# A lower bound that keeps the on-site repulsion, by freezing one spin at a time: one C–H σ bond and one unpaired electron of the radical CCC[NH] with its C2–C3 bond stretched to 2.20 Å

The radical C₃H₈N (SMILES CCC[NH], with its heavy atoms numbered from the left), with its C2–C3 bond stretched from 1.53 to 2.20 Å. Bond lengths in Å: C3–H10 1.11. We keep 3 electrons in 3 atom-centred combinations of ROHF/cc-pVDZ orbitals of the doublet, and freeze the other 30. They are 1 = sp(C3→H10), 2 = s(H10), 3 = p(N). Only the Coulomb integrals (pp|qq) are kept, and the mean field of the others is included in h.

H = Σ h_pq E_pq + ½ Σ (pq|rs) (E_pq E_rs − δ_qr E_ps), where E_pq = a†_p↑ a_q↑ + a†_p↓ a_q↓. It is defined by these rounded integrals, in units of 5 millihartree, with h_pq = h_qp and (pq|rs) = (qp|rs) = (rs|pq). Any others are zero.
h11 = −263, h22 = −222, h33 = −212, h12 = −77, h13 = −22, h23 = 1
(11|11) = 162, (11|22) = 99, (11|33) = 65, (22|22) = 159, (22|33) = 49, (33|33) = 134

Proved bounds are rounded outwards, gaps and percentages come from the printed bounds, and a number after “at most” is rounded up. Means, estimates and other approximate numbers below are rounded one at a time, so a list of them can miss its exact total in the last digit, and one that shows as zero may just be small.

The aim is to bound the lowest energy E of 3 electrons from below, by an argument whose matrices have only one row for each orbital. Write n1 = E_11, T12 = E_12 + E_21 and so on, and |A|² = A†A.

## A trial state

For an upper bound use a Gutzwiller state ψ. Start from the determinant with these molecular orbitals, given as unnormalized combinations of orbitals 1 to 3:
two electrons in (20, 20, 7)
one up electron in (−2, −5, 20)
Expand it in occupations of the original orbitals, and multiply each term by g_p for every doubly occupied p, with g = (0.95, 0.7, 0.5).
Summing exactly over its 9 determinants gives, for the occupations and the main hops,
⟨n1⟩ ≈ 1.10, ⟨n2⟩ ≈ 0.90, ⟨n3⟩ ≈ 1.01, ⟨T12⟩ ≈ 1.92, ⟨T13⟩ ≈ 0.33
The one-electron part of H has the mean −855.98 and the repulsion 240.88, both rounded up, so E ≤ −615.10.

## Dropping the fluctuations

Measure the charges from round values near their means, δn = n − (1.1, 0.9, 1), and let W = ½ Σ (pp|qq) δn_p δn_q, summed over all p and q. Then
H − W = −443.015 − 11.7 n1 − 0.5 n2 − 29.4 n3 − 77 T12 − 22 T13 + T23
Call the matrix of this one-electron operator F. Its eigenvalues, rounded down and checked exactly, are −87.52, −27.63 and 73.53. The Coulomb matrix (pp|qq) is positive definite, so dropping W and filling the lowest levels gives Onsager's bound, E ≥ −443.015 − 2·87.52 − 27.63 = −645.685.

That is about 30.59 below the upper bound, and ⟨W⟩ in ψ accounts for 26.03 of it, because hopping keeps the charges fluctuating:
⟨δn1²⟩ ≈ 0.40, ⟨δn2²⟩ ≈ 0.40, ⟨δn3²⟩ ≈ 0.03

## How much on-site repulsion can be kept

The next argument can handle on-site terms ½ u_p δn_p², so take as much of them out of W as leaves the rest a sum of squares. Then Σ u_p c_p² can't exceed Σ (pp|qq) c_p c_q for any charges c that add up to zero. The tightest limits from moving one charge between two orbitals, along with the tightest for each orbital, are
u1 + u2 ≤ 123, u1 + u3 ≤ 166
W is smallest on a pattern of charges near c = (4, −3, −1), which gives the limit 16 u1 + 9 u2 + u3 ≤ 1555.
Each unit of u_p gains about ½ ⟨δn_p²⟩, and the estimates here use unrounded values. Equal values can go up to about 59.8, for an estimated gain of 24.6. By this estimate, it is better to spend where the fluctuation is largest for its coefficient in these limits. Within the limits from every possible c, we maximize a weighted sum of the √(u_p + ū), where ū is the limit for equal values. We try weighting by the fluctuations, and then by how fast each u_p raises the next argument's bound, and keep the u with the higher bound. Tuning numerically gives
u = (46, 74, 118), with an estimated gain of 25.4.
The δn add up to zero, so eliminate δn3 from W′ = W − ½ Σ u_p δn_p² and complete the square in each of the others in turn. The weights are about 1.0 and 1.3, both positive, so W′ ≥ 0, and dropping it leaves a Hubbard model.

## Freezing one spin at a time

Let z_p = n_p − 1 and s_pσ = 2 a†_pσ a_pσ − 1, which is ±1. Then ½ u_p z_p² = Δ_p (1 + s_p↑ s_p↓), with Δ = u/4. Following Langer and Mattis, give half of this interaction to each spin. The up electrons then move in a potential ±Δ_p that the down electrons set:
K↑ = Σ M_pq (a†_p↑ a_q↑ − ½ δ_pq), with M_pq = f_pq + δ_pq Δ_p s_p↓,
and likewise for K↓. Off the diagonal, f = F. On it, f_pp = F_pp − u_p z̄_p − μ − v_p, where z̄ = z − δn is roughly the mean of z, and μ is a chemical potential, which is tuned, and usually puts zero between the filled and empty eigenvalues of f, or near a half-filled one. The terms v_p z_p are held back to cancel ones that the squares will produce, so v is adjusted to match those, both before and after the squares are rounded. Take
Δ = (11.5, 18.5, 29.5)
z̄ = (0.1, −0.1, 0)
μ = −24
v = (−0.8, 2.7, −1.7)
Then f has the diagonal (8.5, 28.2, −3.7). The constant gains tr F + Σ Δ + ½ Σ u z̄² + μ Σ z, and becomes −443.015 − 41.6 + 59.5 + 0.6 = −424.515. So
H ≥ K↑ + K↓ − 424.515 − 0.8 z1 + 2.7 z2 − 1.7 z3

For two vectors χ and φ, let C = Σ χ_p a_p↑ and B = Σ (Mφ)_p a_p↑. The s_p↓ commute with every a_q↑, so B†B + BB† is just |Mφ|², and the terms with six fermion operators cancel between these two squares:
|wC + B|² + |wC† − B†|² = w² |χ|² + |Mφ|² + w ([C†, B] + [B†, C])
If the χ and φ run over dual bases, the commutators add up to 4K↑. Since s² = 1, |Mφ|² = φ·Qφ + 2 Σ Δ_p φ_p (fφ)_p s_p↓, where Q = f² + Δ². So, dividing by 4w and adding the two spins,
K↑ + K↓ ≥ −Σ (w |χ|² + φ·Qφ/w)/2 − Σ r_p z_p, with r_p = Δ_p Σ φ_p (fφ)_p/w,
where the unlabelled sums run over the basis, and each member has its own w > 0. Call the first sum the cost. The lower triangle of Q, rounded, is
1: 6618
2: −2848, 7067
3: −183, 1719, 1369

## Choosing the basis

The simplest choice makes χ = φ each orbital in turn, with w = √Q_pp. The cost is then about 81.3 + 84.1 + 37.0 = 202.4, which would give about −626.9 if the terms in z still cancelled. That wastes the off-diagonal part of Q. Replacing the basis vector φ⁽ᵏ⁾ by φ⁽ᵏ⁾ − x φ⁽ʲ⁾, and χ⁽ʲ⁾ by χ⁽ʲ⁾ + x χ⁽ᵏ⁾, keeps the bases dual. To second order it is best at x = Q_jk/(w_j (w_j + w_k)), where it gains Q_jk²/(2 w_j w_k (w_j + w_k)). These are the pairs with a Q_jk that is not rounded to zero, or the twelve largest if there are more, worked out from the unrounded Q.

| j, k | x | estimated gain |
| --- | --- | --- |
| 1, 2 | −0.21 | 3.58 |
| 1, 3 | −0.02 | 0.05 |
| 2, 3 | 0.17 | 3.92 |

No basis can bring the cost below the trace of √Q, which is about 193.9. That is reached when Σ w χχᵀ = √Q, so take the χ from completing squares in √Q, which to first order gives the x above. We choose the basis before the last adjustment of v, and so with a Q slightly different from the one shown. The dual vectors φ form a triangular matrix. Round it to one decimal, move entries below its diagonal by 0.1 where that lowers the cost, and drop those that gain almost nothing. The χ are then the exact duals of the φ, and are shown rounded. Each w is near √(φ·Qφ/|χ|²), and each cost (w |χ|² + φ·Qφ/w)/2 is rounded up.

| φ | χ | φ·Qφ | w | cost |
| --- | --- | --- | --- | --- |
| (1, 0, 0) | (1, −0.2, 0.06) | 6618 | 80 | 83.11 |
| (0.2, 1, 0) | (0, 1, 0.2) | 6193 | 77 | 80.26 |
| (−0.1, −0.2, 1) | (0, 0, 1) | 953 | 31 | 30.88 |

They give r ≈ (−0.751, 2.710, −1.618). Since |z_p| ≤ 1, what is left of Σ (v_p − r_p) z_p is at least −0.15. Hence
E ≥ −424.515 − 83.11 − 80.26 − 30.88 − 0.15 = −618.915
which closes 88% of the gap between Onsager's bound and the upper bound.

## Where the slack is

The lower bound is at most 3.82 below the upper bound. Evaluating each nonnegative part in ψ shows where that slack lies.

| part | slack |
| --- | --- |
| W′, the repulsion that was dropped | 0.61 |
| the squares of the first row | 0.92 |
| the squares of the second row | 0.36 |
| the squares of the third row | 1.75 |
| rounding, and the leftover terms in z | 0.17 |
| rounding of the total and of the rows above | 0.01 |

## Result

So, rounding outwards, −618.92 ≤ E ≤ −615.10 is proved for this Hamiltonian. The window is 3.82 wide (about 19 millihartree). Diagonalizing in floating point gives E ≈ −615.12, which isn't part of the proof.

# The same method for 6 electrons in 5 orbitals of the singlet [N]ON with the three bonds at N3 each 16° out of plane

The singlet H₂N₂O (SMILES [N]ON, with its heavy atoms numbered from the left), with the three bonds at N3 each 16° out of plane. Bond lengths in Å: O–N3 1.63; N3–H5 1.01. We keep 6 electrons in 5 atom-centred combinations of RHF/cc-pVDZ orbitals, and freeze the other 18. They are 1 = sp(N3→H5), 2 = s(H5), 3 = sp(O→N3), 4 = sp(N3→O), 5 = p(N1). Only the Coulomb integrals (pp|qq) and the larger exchange integrals (pq|pq) are kept, and the mean field of the others is included in h.

H = Σ h_pq E_pq + ½ Σ (pq|rs) (E_pq E_rs − δ_qr E_ps), where E_pq = a†_p↑ a_q↑ + a†_p↓ a_q↓. It is defined by these rounded integrals, in units of 5 millihartree, with h_pq = h_qp and (pq|rs) = (qp|rs) = (rs|pq). Any others are zero.
h11 = −562, h22 = −396, h33 = −546, h44 = −532, h55 = −432, h12 = −87, h13 = −14, h14 = −20, h15 = −2, h23 = −5, h24 = 5, h25 = 5, h34 = −51, h35 = 34, h45 = −4
(11|11) = 192, (11|22) = 107, (11|33) = 69, (11|44) = 144, (11|55) = 44, (22|22) = 156, (22|33) = 49, (22|44) = 80, (22|55) = 40, (33|33) = 186, (33|44) = 86, (33|55) = 78, (44|44) = 159, (44|55) = 48, (55|55) = 142
(14|14) = 15

The aim is to bound the lowest energy E of 6 electrons from below, by an argument whose matrices have only one row for each orbital.

## A trial state

For an upper bound use a Gutzwiller state ψ. Start from the determinant with these molecular orbitals, given as unnormalized combinations of orbitals 1 to 5:
two electrons in each of (50, 44, 2, 2, 1), (1, −5, 50, 50, −4) and (1, −2, −7, 11, 50)
Expand it in occupations of the original orbitals, and multiply each term by g_p for every doubly occupied p, with g = (0.95, 0.7, 0.85, 0.55, 0.55).
Summing exactly over its 100 determinants gives, for the occupations and the main hops,
⟨n1⟩ ≈ 1.22, ⟨n2⟩ ≈ 0.79, ⟨n3⟩ ≈ 1.25, ⟨n4⟩ ≈ 0.97, ⟨n5⟩ ≈ 1.76, ⟨T12⟩ ≈ 1.90, ⟨T13⟩ ≈ 0.10, ⟨T14⟩ ≈ 0.14, ⟨T34⟩ ≈ 1.63, ⟨T35⟩ ≈ −0.83
The one-electron part of H has the mean −3247.79 and the repulsion 1191.91, both rounded up, so E ≤ −2055.88.

## Dropping the fluctuations

Measure the charges from round values near their means, δn = n − (1.2, 0.8, 1.2, 1, 1.8), and let W = ½ Σ (pp|qq) δn_p δn_q, summed over all p and q. Each exchange integral contributes ½ (pq|pq)(T_pq² − n_p − n_q) to H. Centre its square in the same way, and let
X = 7.5(T14 − 0.1)²
Then
H − W − X = −1628.335 − 43.5 n1 − 10 n2 − 67.4 n3 − 33.6 n4 − 21 n5 − 87 T12 − 14 T13 − 18.5 T14 − 2 T15 − 5 T23 + 5 T24 + 5 T25 − 51 T34 + 34 T35 − 4 T45
Its eigenvalues, rounded down and checked exactly, are −131.46, −96.36, −30.75, 18.45 and 64.6. The Coulomb matrix (pp|qq) is positive definite, so dropping W and X and filling the lowest levels gives Onsager's bound, E ≥ −1628.335 − 2·131.46 − 2·96.36 − 2·30.75 = −2145.475.

That is about 89.60 below the upper bound, and ⟨W⟩ in ψ accounts for 65.46 of it, because hopping keeps the charges fluctuating:
⟨δn1²⟩ ≈ 0.39, ⟨δn2²⟩ ≈ 0.39, ⟨δn3²⟩ ≈ 0.36, ⟨δn4²⟩ ≈ 0.33, ⟨δn5²⟩ ≈ 0.19

## How much on-site repulsion can be kept

The next argument can handle on-site terms ½ u_p δn_p², so take as much of them out of W as leaves the rest a sum of squares. Then Σ u_p c_p² can't exceed Σ (pp|qq) c_p c_q for any charges c that add up to zero. The tightest limits from moving one charge between two orbitals, along with the tightest for each orbital, are
u1 + u2 ≤ 134, u1 + u4 ≤ 63, u2 + u4 ≤ 155, u3 + u5 ≤ 172
W is smallest on a pattern of charges near c = (−4, 1, −1, 4, 0), which gives the limit 16 u1 + u2 + u3 + 16 u4 ≤ 900.
Equal values can go up to about 26.2, for an estimated gain of 21.7. Tuning numerically gives
u = (14, 86, 82, 20, 70), with an estimated gain of 44.0.
With these values, the rest of W is smallest on a pattern of charges near c = (−2, 1, −2, 2, 1), which gives the limit 4 u1 + u2 + 4 u3 + 4 u4 + u5 ≤ 638.
The δn add up to zero, so eliminate δn5 from W′ = W − ½ Σ u_p δn_p² and complete the square in each of the others in turn. The weights are about 81, 3.1, 3.6 and 1.4, all positive, so W′ ≥ 0, and dropping it leaves a Hubbard model.

## Freezing one spin at a time

Take
Δ = (3.5, 21.5, 20.5, 5, 17.5)
z̄ = (0.2, −0.2, 0.2, 0, 0.8)
μ = −19
v = (−1, 4.8, −7.1, 0, −12.8)
Then f has the diagonal (−26.3, 21.4, −57.7, −14.6, −45.2). The constant gains tr F + Σ Δ + ½ Σ u z̄² + μ Σ z, and becomes −1628.335 − 175.5 + 68 + 26.04 − 19 = −1728.795. So
H ≥ K↑ + K↓ − 1728.795 − z1 + 4.8 z2 − 7.1 z3 − 12.8 z5

The lower triangle of Q, rounded, is
1: 8815
2: 394, 8564
3: 2487, 1315, 7728
4: 1044, 1879, 3785, 3222
5: −694, −135, −3292, −1433, 3550

## Choosing the basis

The simplest choice makes χ = φ each orbital in turn, with w = √Q_pp. The cost is then about 93.9 + 92.5 + 87.9 + 56.8 + 59.6 = 390.7, which would give about −2119.5 if the terms in z still cancelled. That wastes the off-diagonal part of Q. These are the pairs with a Q_jk that is not rounded to zero, or the twelve largest if there are more, worked out from the unrounded Q.

| j, k | x | estimated gain |
| --- | --- | --- |
| 1, 2 | 0.02 | 0.05 |
| 1, 3 | 0.15 | 2.06 |
| 1, 4 | 0.07 | 0.68 |
| 1, 5 | −0.05 | 0.28 |
| 2, 3 | 0.08 | 0.59 |
| 2, 4 | 0.14 | 2.25 |
| 2, 5 | −0.01 | 0.01 |
| 3, 4 | 0.30 | 9.92 |
| 3, 5 | −0.25 | 7.01 |
| 4, 5 | −0.22 | 2.61 |

No basis can bring the cost below the trace of √Q, which is about 364.9. That is reached when Σ w χχᵀ = √Q, so take the χ from completing squares in √Q, which to first order gives the x above.

| φ | χ | φ·Qφ | w | cost |
| --- | --- | --- | --- | --- |
| (1, 0, 0, 0, 0) | (1, 0, 0.1, 0.03, −0.03) | 8815 | 93 | 94.45 |
| (0, 1, 0, 0, 0) | (0, 1, 0.1, 0.13, −0.03) | 8564.2 | 91 | 93.83 |
| (−0.1, −0.1, 1, 0, 0) | (0, 0, 1, 0.3, −0.3) | 7149 | 78 | 91.85 |
| (0, −0.1, −0.3, 1, 0) | (0, 0, 0, 1, 0) | 1435.5 | 38 | 37.89 |
| (0, 0, 0.3, 0, 1) | (0, 0, 0, 0, 1) | 2271 | 48 | 47.66 |

They give r ≈ (−0.98, 4.77, −7.16, 0.03, −12.76). Since |z_p| ≤ 1, what is left of Σ (v_p − r_p) z_p is at least −0.18. Hence
E ≥ −1728.795 − 94.45 − 93.83 − 91.85 − 37.89 − 47.66 − 0.18 = −2094.655
which closes 57% of the gap between Onsager's bound and the upper bound.

## Where the slack is

The lower bound is at most 38.78 below the upper bound.

| part | slack |
| --- | --- |
| W′, the repulsion that was dropped | 21.46 |
| X, the exchange squares | 7.50 |
| the squares of the first row | 1.54 |
| the squares of the second row | 0.51 |
| the squares of the third row | 2.17 |
| the squares of the fourth row | 1.66 |
| the squares of the fifth row | 3.75 |
| rounding, and the leftover terms in z | 0.18 |
| rounding of the total and of the rows above | 0.01 |

## Result

So, rounding outwards, −2094.66 ≤ E ≤ −2055.88 is proved for this Hamiltonian. The window is 38.78 wide (about 194 millihartree). Diagonalizing in floating point gives E ≈ −2057.40, which isn't part of the proof.

# The same method for 6 electrons in 5 orbitals of the singlet [N]ON with the three bonds at N3 each 32° out of plane

The singlet H₂N₂O (SMILES [N]ON, with its heavy atoms numbered from the left), with the three bonds at N3 each 32° out of plane. Bond lengths in Å: O–N3 1.63; N3–H5 1.01. We keep 6 electrons in 5 atom-centred combinations of RHF/cc-pVDZ orbitals, and freeze the other 18. They are 1 = sp(N3→H5), 2 = s(H5), 3 = sp(O→N3), 4 = p(N3→O), 5 = p(N1). Only the Coulomb integrals (pp|qq) and the larger exchange integrals (pq|pq) are kept, and the mean field of the others is included in h.

H = Σ h_pq E_pq + ½ Σ (pq|rs) (E_pq E_rs − δ_qr E_ps), where E_pq = a†_p↑ a_q↑ + a†_p↓ a_q↓. It is defined by these rounded integrals, in units of 5 millihartree, with h_pq = h_qp and (pq|rs) = (qp|rs) = (rs|pq). Any others are zero.
h11 = −557, h22 = −413, h33 = −559, h44 = −528, h55 = −437, h12 = −84, h13 = −17, h14 = −14, h15 = 3, h23 = −6, h24 = −4, h25 = −7, h34 = −50, h35 = −34, h45 = 3
(11|11) = 188, (11|22) = 106, (11|33) = 71, (11|44) = 144, (11|55) = 45, (22|22) = 158, (22|33) = 56, (22|44) = 81, (22|55) = 45, (33|33) = 188, (33|44) = 85, (33|55) = 78, (44|44) = 155, (44|55) = 47, (55|55) = 142
(14|14) = 14

The aim is to bound the lowest energy E of 6 electrons from below, by an argument whose matrices have only one row for each orbital.

## A trial state

For an upper bound use a Gutzwiller state ψ. Start from the determinant with these molecular orbitals, given as unnormalized combinations of orbitals 1 to 5:
two electrons in each of (50, 45, 1, 1, −1), (1, −3, 48, 50, 5) and (−1, 2, 6, −12, 50)
Expand it in occupations of the original orbitals, and multiply each term by g_p for every doubly occupied p, with g = (0.95, 0.7, 0.9, 0.5, 0.55).
Summing exactly over its 100 determinants gives, for the occupations and the main hops,
⟨n1⟩ ≈ 1.21, ⟨n2⟩ ≈ 0.80, ⟨n3⟩ ≈ 1.27, ⟨n4⟩ ≈ 0.95, ⟨n5⟩ ≈ 1.77, ⟨T12⟩ ≈ 1.91, ⟨T13⟩ ≈ 0.07, ⟨T14⟩ ≈ 0.10, ⟨T34⟩ ≈ 1.62, ⟨T35⟩ ≈ 0.81
The one-electron part of H has the mean −3263.8969 and the repulsion 1205.4366, both rounded up, so E ≤ −2058.46.

## Dropping the fluctuations

Measure the charges from round values near their means, δn = n − (1.2, 0.8, 1.3, 0.9, 1.8), and let W = ½ Σ (pp|qq) δn_p δn_q, summed over all p and q. Each exchange integral contributes ½ (pq|pq)(T_pq² − n_p − n_q) to H. Centre its square in the same way, and let
X = 7(T14 − 0.1)²
Then
H − W − X = −1642.375 − 44.7 n1 − 11.7 n2 − 61.7 n3 − 40.3 n4 − 18.7 n5 − 84 T12 − 17 T13 − 12.6 T14 + 3 T15 − 6 T23 − 4 T24 − 7 T25 − 50 T34 − 34 T35 + 3 T45
Its eigenvalues, rounded down and checked exactly, are −132.47, −90.87, −29.97, 17.26 and 58.93. The Coulomb matrix (pp|qq) is positive definite, so dropping W and X and filling the lowest levels gives Onsager's bound, E ≥ −1642.375 − 2·132.47 − 2·90.87 − 2·29.97 = −2148.995.

That is about 90.54 below the upper bound, and ⟨W⟩ in ψ accounts for 64.62 of it, because hopping keeps the charges fluctuating:
⟨δn1²⟩ ≈ 0.39, ⟨δn2²⟩ ≈ 0.39, ⟨δn3²⟩ ≈ 0.35, ⟨δn4²⟩ ≈ 0.32, ⟨δn5²⟩ ≈ 0.19

## How much on-site repulsion can be kept

The next argument can handle on-site terms ½ u_p δn_p², so take as much of them out of W as leaves the rest a sum of squares. Then Σ u_p c_p² can't exceed Σ (pp|qq) c_p c_q for any charges c that add up to zero. The tightest limits from moving one charge between two orbitals, along with the tightest for each orbital, are
u1 + u2 ≤ 134, u1 + u4 ≤ 55, u2 + u4 ≤ 151, u3 + u4 ≤ 173, u3 + u5 ≤ 174
W is smallest on a pattern of charges near c = (−4, 1, −1, 4, 0), which gives the limit 16 u1 + u2 + u3 + 16 u4 ≤ 802.
Equal values can go up to about 23.2, for an estimated gain of 19.0. Tuning numerically gives
u = (14, 84, 84, 16, 74), with an estimated gain of 43.3.
With these values, the rest of W is smallest on a pattern of charges near c = (2, −2, 0, −1, 1), which gives the limit 4 u1 + 4 u2 + u4 + u5 ≤ 487.
The δn add up to zero, so eliminate δn5 from W′ = W − ½ Σ u_p δn_p² and complete the square in each of the others in turn. The weights are about 76, 2.8, 1.6 and 0.57, all positive, so W′ ≥ 0, and dropping it leaves a Hubbard model.

## Freezing one spin at a time

Take
Δ = (3.5, 21, 21, 4, 18.5)
z̄ = (0.2, −0.2, 0.3, −0.1, 0.8)
μ = −21
v = (−0.9, 4.9, −6.9, 0.4, −13.6)
Then f has the diagonal (−25.6, 21.2, −59, −18.1, −43.3). The constant gains tr F + Σ Δ + ½ Σ u z̄² + μ Σ z, and becomes −1642.375 − 177.1 + 68 + 29.5 − 21 = −1742.975. So
H ≥ K↑ + K↓ − 1742.975 − 0.9 z1 + 4.9 z2 − 6.9 z3 + 0.4 z4 − 13.6 z5

The lower triangle of Q, rounded, is
1: 8180
2: 501, 8047
3: 2470, 2093, 7903
4: 1746, 1325, 3991, 3027
5: 922, 95, 3319, 1506, 3440

## Choosing the basis

The simplest choice makes χ = φ each orbital in turn, with w = √Q_pp. The cost is then about 90.4 + 89.7 + 88.9 + 55.0 + 58.7 = 382.7, which would give about −2125.7 if the terms in z still cancelled. That wastes the off-diagonal part of Q. These are the pairs with a Q_jk that is not rounded to zero, or the twelve largest if there are more, worked out from the unrounded Q.

| j, k | x | estimated gain |
| --- | --- | --- |
| 1, 2 | 0.03 | 0.09 |
| 1, 3 | 0.15 | 2.12 |
| 1, 4 | 0.13 | 2.10 |
| 1, 5 | 0.07 | 0.54 |
| 2, 3 | 0.13 | 1.54 |
| 2, 4 | 0.10 | 1.23 |
| 2, 5 | 0.01 | 0.01 |
| 3, 4 | 0.31 | 11.31 |
| 3, 5 | 0.25 | 7.16 |
| 4, 5 | 0.24 | 3.09 |

No basis can bring the cost below the trace of √Q, which is about 353.9. That is reached when Σ w χχᵀ = √Q, so take the χ from completing squares in √Q, which to first order gives the x above.

| φ | χ | φ·Qφ | w | cost |
| --- | --- | --- | --- | --- |
| (1, 0, 0, 0, 0) | (1, 0, 0.1, 0.14, 0.03) | 8180 | 89 | 91.82 |
| (0, 1, 0, 0, 0) | (0, 1, 0.1, 0.04, −0.07) | 8047 | 89 | 90.45 |
| (−0.1, −0.1, 1, 0, 0) | (0, 0, 1, 0.4, 0.3) | 7163 | 76 | 94.63 |
| (−0.1, 0, −0.4, 1, 0) | (0, 0, 0, 1, 0) | 1029.2 | 32 | 32.09 |
| (0, 0.1, −0.3, 0, 1) | (0, 0, 0, 0, 1) | 2134 | 46 | 46.2 |

They give r ≈ (−0.943, 4.854, −6.869, 0.395, −13.593). Since |z_p| ≤ 1, what is left of Σ (v_p − r_p) z_p is at least −0.14. Hence
E ≥ −1742.975 − 91.82 − 90.45 − 94.63 − 32.09 − 46.2 − 0.14 = −2098.305
which closes 56% of the gap between Onsager's bound and the upper bound.

## Where the slack is

The lower bound is at most 39.85 below the upper bound.

| part | slack |
| --- | --- |
| W′, the repulsion that was dropped | 21.33 |
| X, the exchange squares | 7.04 |
| the squares of the first row | 1.54 |
| the squares of the second row | 0.51 |
| the squares of the third row | 2.64 |
| the squares of the fourth row | 2.27 |
| the squares of the fifth row | 4.36 |
| rounding, and the leftover terms in z | 0.16 |

## Result

So, rounding outwards, −2098.31 ≤ E ≤ −2058.46 is proved for this Hamiltonian. The window is 39.85 wide (about 199 millihartree). Diagonalizing in floating point gives E ≈ −2059.94, which isn't part of the proof.

# The same method for 6 electrons in 5 orbitals of the singlet [N]ON with the three bonds at N3 each 40° out of plane

The singlet H₂N₂O (SMILES [N]ON, with its heavy atoms numbered from the left), with the three bonds at N3 each 40° out of plane. Bond lengths in Å: O–N3 1.63; N3–H5 1.01. We keep 6 electrons in 5 atom-centred combinations of RHF/cc-pVDZ orbitals, and freeze the other 18. They are 1 = sp(N3→H5), 2 = s(H5), 3 = sp(O→N3), 4 = p(N3→O), 5 = p(N1). Only the Coulomb integrals (pp|qq) and the larger exchange integrals (pq|pq) are kept, and the mean field of the others is included in h.

H = Σ h_pq E_pq + ½ Σ (pq|rs) (E_pq E_rs − δ_qr E_ps), where E_pq = a†_p↑ a_q↑ + a†_p↓ a_q↓. It is defined by these rounded integrals, in units of 5 millihartree, with h_pq = h_qp and (pq|rs) = (qp|rs) = (rs|pq). Any others are zero.
h11 = −555, h22 = −426, h33 = −566, h44 = −525, h55 = −441, h12 = −82, h13 = −19, h14 = −12, h15 = 4, h23 = −8, h24 = −9, h25 = −9, h34 = −50, h35 = −34, h45 = 3
(11|11) = 185, (11|22) = 105, (11|33) = 72, (11|44) = 143, (11|55) = 45, (22|22) = 159, (22|33) = 61, (22|44) = 82, (22|55) = 48, (33|33) = 188, (33|44) = 84, (33|55) = 78, (44|44) = 154, (44|55) = 47, (55|55) = 142
(14|14) = 13

The aim is to bound the lowest energy E of 6 electrons from below, by an argument whose matrices have only one row for each orbital.

## A trial state

For an upper bound use a Gutzwiller state ψ. Start from the determinant with these molecular orbitals, given as unnormalized combinations of orbitals 1 to 5:
two electrons in each of (20, 17, 0, 0, 0), (0, −1, 20, 20, 2) and (0, 1, 2, −5, 20)
Expand it in occupations of the original orbitals, and multiply each term by g_p for every doubly occupied p, with g = (0.95, 0.75, 0.9, 0.5, 0.55).
Summing exactly over its 81 determinants gives, for the occupations and the main hops,
⟨n1⟩ ≈ 1.23, ⟨n2⟩ ≈ 0.77, ⟨n3⟩ ≈ 1.29, ⟨n4⟩ ≈ 0.93, ⟨n5⟩ ≈ 1.77, ⟨T12⟩ ≈ 1.91, ⟨T13⟩ ≈ 0.03, ⟨T14⟩ ≈ 0.08, ⟨T34⟩ ≈ 1.62, ⟨T35⟩ ≈ 0.79
The one-electron part of H has the mean −3283.688 and the repulsion 1216.761, both rounded up, so E ≤ −2066.92.

## Dropping the fluctuations

Measure the charges from round values near their means, δn = n − (1.2, 0.8, 1.3, 0.9, 1.8), and let W = ½ Σ (pp|qq) δn_p δn_q, summed over all p and q. Each exchange integral contributes ½ (pq|pq)(T_pq² − n_p − n_q) to H. Centre its square in the same way, and let
X = 6.5(T14 − 0.1)²
Then
H − W − X = −1648.715 − 44.7 n1 − 12.8 n2 − 64.4 n3 − 38.9 n4 − 20.3 n5 − 82 T12 − 19 T13 − 10.7 T14 + 4 T15 − 8 T23 − 9 T24 − 9 T25 − 50 T34 − 34 T35 + 3 T45
Its eigenvalues, rounded down and checked exactly, are −135.51, −87.6, −30.17, 14.85 and 57.3. The Coulomb matrix (pp|qq) is positive definite, so dropping W and X and filling the lowest levels gives Onsager's bound, E ≥ −1648.715 − 2·135.51 − 2·87.6 − 2·30.17 = −2155.275.

That is about 88.36 below the upper bound, and ⟨W⟩ in ψ accounts for 64.81 of it, because hopping keeps the charges fluctuating:
⟨δn1²⟩ ≈ 0.40, ⟨δn2²⟩ ≈ 0.40, ⟨δn3²⟩ ≈ 0.35, ⟨δn4²⟩ ≈ 0.32, ⟨δn5²⟩ ≈ 0.18

## How much on-site repulsion can be kept

The next argument can handle on-site terms ½ u_p δn_p², so take as much of them out of W as leaves the rest a sum of squares. Then Σ u_p c_p² can't exceed Σ (pp|qq) c_p c_q for any charges c that add up to zero. The tightest limits from moving one charge between two orbitals, along with the tightest for each orbital, are
u1 + u2 ≤ 134, u1 + u4 ≤ 53, u2 + u4 ≤ 149, u3 + u4 ≤ 174, u3 + u5 ≤ 174
W is smallest on a pattern of charges near c = (−4, 1, −1, 4, 0), which gives the limit 16 u1 + u2 + u3 + 16 u4 ≤ 793.
Equal values can go up to about 22.9, for an estimated gain of 18.8. Tuning numerically gives
u = (14, 80, 84, 16, 76), with an estimated gain of 42.8.
With these values, the rest of W is smallest on a pattern of charges near c = (2, −1, 1, −2, 0), which gives the limit 4 u1 + u2 + u3 + 4 u4 ≤ 297.
The δn add up to zero, so eliminate δn5 from W′ = W − ½ Σ u_p δn_p² and complete the square in each of the others in turn. The weights are about 74, 3.8, 3.1 and 1.2, all positive, so W′ ≥ 0, and dropping it leaves a Hubbard model.

## Freezing one spin at a time

Take
Δ = (3.5, 20, 21, 4, 19)
z̄ = (0.2, −0.2, 0.3, −0.1, 0.8)
μ = −21
v = (−1, 4.6, −7.8, 0, −14.4)
Then f has the diagonal (−25.5, 19.6, −60.8, −16.3, −45.7). The constant gains tr F + Σ Δ + ½ Σ u z̄² + μ Σ z, and becomes −1648.715 − 181.1 + 67.5 + 30.06 − 21 = −1753.255. So
H ≥ K↑ + K↓ − 1753.255 − z1 + 4.6 z2 − 7.8 z3 − 14.4 z5

The lower triangle of Q, rounded, is
1: 7878
2: 696, 7734
3: 2695, 2644, 8219
4: 2147, 1221, 4028, 2986
5: 1067, 152, 3467, 1552, 3711

## Choosing the basis

The simplest choice makes χ = φ each orbital in turn, with w = √Q_pp. The cost is then about 88.8 + 87.9 + 90.7 + 54.6 + 60.9 = 382.9, which would give about −2136.2 if the terms in z still cancelled. That wastes the off-diagonal part of Q. These are the pairs with a Q_jk that is not rounded to zero, or the twelve largest if there are more, worked out from the unrounded Q.

| j, k | x | estimated gain |
| --- | --- | --- |
| 1, 2 | 0.04 | 0.18 |
| 1, 3 | 0.17 | 2.51 |
| 1, 4 | 0.17 | 3.31 |
| 1, 5 | 0.08 | 0.70 |
| 2, 3 | 0.17 | 2.45 |
| 2, 4 | 0.10 | 1.09 |
| 2, 5 | 0.01 | 0.01 |
| 3, 4 | 0.31 | 11.27 |
| 3, 5 | 0.25 | 7.18 |
| 4, 5 | 0.25 | 3.13 |

No basis can bring the cost below the trace of √Q, which is about 351.9. That is reached when Σ w χχᵀ = √Q, so take the χ from completing squares in √Q, which to first order gives the x above.

| φ | χ | φ·Qφ | w | cost |
| --- | --- | --- | --- | --- |
| (1, 0, 0, 0, 0) | (1, 0, 0.1, 0.13, 0.03) | 7878 | 88 | 89.99 |
| (0, 1, 0, 0, 0) | (0, 1, 0.2, 0.06, −0.04) | 7734 | 86 | 89.91 |
| (−0.1, −0.2, 1, 0, 0) | (0, 0, 1, 0.3, 0.3) | 7038 | 77 | 91.14 |
| (−0.1, 0, −0.3, 1, 0) | (0, 0, 0, 1, 0) | 1120 | 33 | 33.47 |
| (0, 0.1, −0.3, 0, 1) | (0, 0, 0, 0, 1) | 2320 | 48 | 48.17 |

They give r ≈ (−0.99, 4.56, −7.75, −0.03, −14.41). Since |z_p| ≤ 1, what is left of Σ (v_p − r_p) z_p is at least −0.14. Hence
E ≥ −1753.255 − 89.99 − 89.91 − 91.14 − 33.47 − 48.17 − 0.14 = −2106.075
which closes 56% of the gap between Onsager's bound and the upper bound.

## Where the slack is

The lower bound is at most 39.16 below the upper bound.

| part | slack |
| --- | --- |
| W′, the repulsion that was dropped | 22.05 |
| X, the exchange squares | 6.60 |
| the squares of the first row | 1.06 |
| the squares of the second row | 0.69 |
| the squares of the third row | 2.50 |
| the squares of the fourth row | 1.94 |
| the squares of the fifth row | 4.18 |
| rounding, and the leftover terms in z | 0.14 |

## Result

So, rounding outwards, −2106.08 ≤ E ≤ −2066.92 is proved for this Hamiltonian. The window is 39.16 wide (about 196 millihartree). Diagonalizing in floating point gives E ≈ −2068.52, which isn't part of the proof.